Casimir bounds for a Heisenberg magnet on two triangles that share a side

Site i has spin sᵢ and spin vector Sᵢ (ħ = 1). Enclose the lowest eigenvalue E₀ of
  (a) H = S₁·S₂ + S₁·S₃ + S₂·S₃ + S₂·S₄ + S₃·S₄, with spin 2 on sites 1 and 4; 1 on sites 2 and 3
  (b) H = S₁·S₂ + 3S₁·S₃ + 2S₂·S₃ + 3S₂·S₄ + S₃·S₄, with all spins 1/2
  (c) H = S₁·S₂ + S₁·S₃ + S₂·S₃ + S₂·S₄ + S₃·S₄, with spin 1 on sites 1 and 4; 1/2 on sites 2 and 3
  (d) H = S₁·S₂ + S₁·S₃ + S₂·S₃ + S₂·S₄ + S₃·S₄, with all spins 2

(a) Giving each term its own lowest eigenvalue, E₀ ≥ −14. Larger blocks can do better, and the addition of angular momenta solves some of them.

If the spins of two groups of sites add up to p ≥ q, the scalar product of their spin vectors is at least −q(p + 1). Allowing stars (a site with some of its neighbours), write H as the sum of the left sides in
  S₂·(S₁ + S₄) ≥ −1·5 = −5
  S₃·(S₁ + S₂ + S₄) ≥ −1·6 = −6
So E₀ ≥ −11.

Over all pairs of a group with total spin S, Σ Sᵢ·Sⱼ = [S(S+1) − Σ sᵢ(sᵢ+1)]/2. Allowing fully connected groups, write H as the sum of the left sides in
  (1/2)S₂·(S₁ + S₄) ≥ −(1/2)·1·5 = −5/2
  (1/2)S₃·(S₁ + S₄) ≥ −5/2
  (1/2)[S₁·S₂ + S₁·S₃ + S₂·S₃] ≥ (1/2)(0 − 6 − 2·2)/2 = −5/2
  (1/2)[S₂·S₃ + S₂·S₄ + S₃·S₄] ≥ (1/2)(0 − 2·2 − 6)/2 = −5/2
The shared terms add up: 1/2 + 1/2 = 1 for S₁·S₂, S₂·S₄, S₁·S₃, S₃·S₄, S₂·S₃. So E₀ ≥ −10. Allowing bipartite blocks (two groups with every bond between them) gains nothing.

For an upper bound, take the state with
  S₂ + S₃ (spin 2) and S₁ + S₄ (spin 4) coupled to spin 2 up, with scalar product −10 and ⟨S₁ᶻ⟩ = ⟨S₄ᶻ⟩ = 5/3, ⟨S₂ᶻ⟩ = ⟨S₃ᶻ⟩ = −2/3
In a group of sites at its largest spin p, Sᵢ acts as sᵢ/p times the group's spin, and an inner bond gives sᵢsⱼ. The moments follow from a rule: if spins p and q are coupled to total spin S with Sᶻ = S, the first has the mean z component [S(S+1) + p(p+1) − q(q+1)]/(2S + 2). This gives ⟨H⟩ = −5/2 − 5/2 + 1 − 5/2 − 5/2 = −9.

Hence −10 ≤ E₀ ≤ −9, a gap of 11% of the trial energy's depth below the spectrum's mean (at 0). Numerically (uncertified) E₀ ≈ −9.0000, so the lower bound has all of the slack.

(b) Term by term, E₀ ≥ −15/2.

Allowing stars, write H as the sum of the left sides in
  2S₁·S₃ ≥ −2·(1/2)·(3/2) = −3/2
  2S₂·S₄ ≥ −3/2
  S₂·(S₁ + S₃ + S₄) ≥ −(1/2)·(5/2) = −5/4
  S₃·(S₁ + S₂ + S₄) ≥ −5/4
Here 2 + 1 = 3 for S₁·S₃, S₂·S₄; 1 + 1 = 2 for S₂·S₃. So E₀ ≥ −11/2 = −5.5.

Allowing fully connected groups, write H as the sum of the left sides in
  2S₁·S₃ ≥ −3/2
  2S₂·S₄ ≥ −3/2
  S₁·S₂ + S₁·S₃ + S₂·S₃ ≥ (3/4 − 3·(3/4))/2 = −3/4
  S₂·S₃ + S₂·S₄ + S₃·S₄ ≥ −3/4
Here 2 + 1 = 3 for S₁·S₃, S₂·S₄; 1 + 1 = 2 for S₂·S₃. So E₀ ≥ −9/2 = −4.5.

For an upper bound, take the state with
  the singlets S₁·S₃ = S₂·S₄ = −3/4
A bond between separate factors of the state gives ⟨Sᵢᶻ⟩⟨Sⱼᶻ⟩. This gives ⟨H⟩ = 3·(−3/4) + 3·(−3/4) = −9/2 = −4.5. The bounds meet, so E₀ = −9/2 = −4.5.

(c) Term by term, E₀ ≥ −19/4.

Allowing stars, write H as the sum of the left sides in
  S₂·(S₁ + S₄) ≥ −(1/2)·3 = −3/2
  S₃·(S₁ + S₂ + S₄) ≥ −(1/2)·(7/2) = −7/4
So E₀ ≥ −13/4 = −3.25. Allowing fully connected groups gains nothing. Allowing bipartite blocks gains nothing.

For an upper bound, take the state with
  S₁ + S₄ (spin 2) and S₂ + S₃ (spin 1) coupled to spin 1 up, with scalar product −3 and ⟨S₁ᶻ⟩ = ⟨S₄ᶻ⟩ = 3/4, ⟨S₂ᶻ⟩ = ⟨S₃ᶻ⟩ = −1/4
This gives ⟨H⟩ = −3/4 − 3/4 + 1/4 − 3/4 − 3/4 = −11/4 = −2.75.

Hence −3.25 ≤ E₀ ≤ −2.75, a gap of 18% of the trial energy's depth below the spectrum's mean (at 0). Numerically E₀ ≈ −2.7500, so the lower bound has all of the slack.

(d) Term by term, E₀ ≥ −30.

Allowing stars, write H as the sum of the left sides in
  S₂·(S₁ + S₄) ≥ −2·5 = −10
  S₃·(S₁ + S₂ + S₄) ≥ −2·7 = −14
So E₀ ≥ −24.

Allowing fully connected groups, write H as the sum of the left sides in
  S₄·(S₂ + S₃) ≥ −10
  S₁·S₂ + S₁·S₃ + S₂·S₃ ≥ (0 − 3·6)/2 = −9
So E₀ ≥ −19. Allowing bipartite blocks gains nothing.

For an upper bound, take the state with
  S₁ + S₄ (spin 4) and S₂ + S₃ (spin 4) coupled to spin 0, with scalar product −20
This gives ⟨H⟩ = −5 − 5 + 4 − 5 − 5 = −16.

Hence −19 ≤ E₀ ≤ −16, a gap of 19% of the trial energy's depth below the spectrum's mean (at 0). Numerically E₀ ≈ −16.0000, so the lower bound has all of the slack.